Temple and Schur bounds for Ni₂Cu₂ as a butterfly

Sites 1, 2 are Ni²⁺ (s = 1); sites 3, 4 are Cu²⁺ (s = 1/2). H = Σ J Sᵢ·Sⱼ over 5 bonds (model values, cm⁻¹):
J = 24 on 2–3
J = 20 on 1–3, 2–4
J = 15 on 1–4
J = 8 on 1–2
Bound E(S), the lowest energy of total spin S, and find the ground state's spin.

Bounds are rounded outwards (lower ones down, upper ones up), and the squared elements w and the terms of Schur's sum are rounded up. Errors and differences come from the printed numbers.

With S(…) summing spins, H is H₀ = 8 S₁·S₂ + 20 S(1,2)·S(3,4) plus V = −5 S₁·S₄ + 4 S₂·S₃. If S(1,2) and S(3,4) have spins a and b, H₀ has Kambe's levels ε = −6 a(a+1) − 10 b(b+1) + 10 S(S+1) − 16. Piece by piece,
  −5 S₁·S₄ ≥ −5×1×(1/2) = −2.5
  4 S₂·S₃ ≥ −4×(1/2)×(1 + 1) = −4
So V ≥ −2.5 − 4 = −6.5.

By Weyl, a sector's nth level is at least its nth ε − 6.5; ρ is this bound for n = 2. Its first Kambe state has ⟨H⟩ = η ≥ E, where each bond of V adds J × projection factors × the dot product of the groups it joins. V's squared elements w to other states follow from 6j symbols, and only nonzero ones are listed. Temple gives E ≥ η − Σw/(ρ − η) if η < ρ. The Schur complement gives E ≥ L if L < ρ and Σ w/(ε − 6.5 − L) ≤ η − L.

S = 1, 4 multiplets: (a, b) = (2, 1) at ε = −52, (1, 1) at −28, (0, 1) at −16, (1, 0) at −8.
  η = −52 − 5×(1/2)×(1/2)×(−3) + 4×(1/2)×(1/2)×(−3) = −51.25, and ρ = −34.5.
  To (1, 1) at −28: w = (−5 − 4)²×5/48 = 8.4375
  To (1, 0) at −8: w = (−5 + 4)²×5/24 < 0.2084
  Temple: E ≥ −51.25 − 8.6459/16.75 ≥ −51.767.
  Schur: L = −51.745 works, as 8.4375/17.245 + 0.2084/37.245 ≤ 0.4893 + 0.0056 = 0.4949 ≤ 0.495.

S = 0, 2 multiplets: (a, b) = (1, 1) at ε = −48, (0, 0) at −16.
  η = −48 − 5×(1/2)×(1/2)×(−2) + 4×(1/2)×(1/2)×(−2) = −47.5, and ρ = −22.5.
  To (0, 0) at −16: w = (−5 + 4)²×1/2 = 0.5
  Temple: E ≥ −47.5 − 0.5/25 ≥ −47.520.
  Schur: L = −47.52 works, as 0.5/25.02 ≤ 0.02 ≤ 0.02.

Diagonalization certifies −51.6316 ≤ E(1) ≤ −51.6315. Errors from that upper end, relative to η − E ≈ −51.25 + 51.6315 = 0.3815, with Schur and Ritz keeping the lowest Kambe states exactly:
  Weyl: ≥ −58.5 (1800%)
  Temple: ≥ −51.767 (36%)
  1 state: ≥ −51.745 (30%), ≤ −51.25 (100%)
  2 states: ≥ −51.6376 (1.6%), ≤ −51.603 (7.5%)
  3 states: ≥ −51.6345 (0.79%), ≤ −51.615 (4.3%)

For other spins Weyl gives E(2) ≥ −18.5 from (2, 1), E(3) ≥ 41.5 from (2, 1). So S = 1 is lowest, by between −47.52 + 51.6315 = 4.1115 and −47.5 + 51.6316 = 4.1316 cm⁻¹.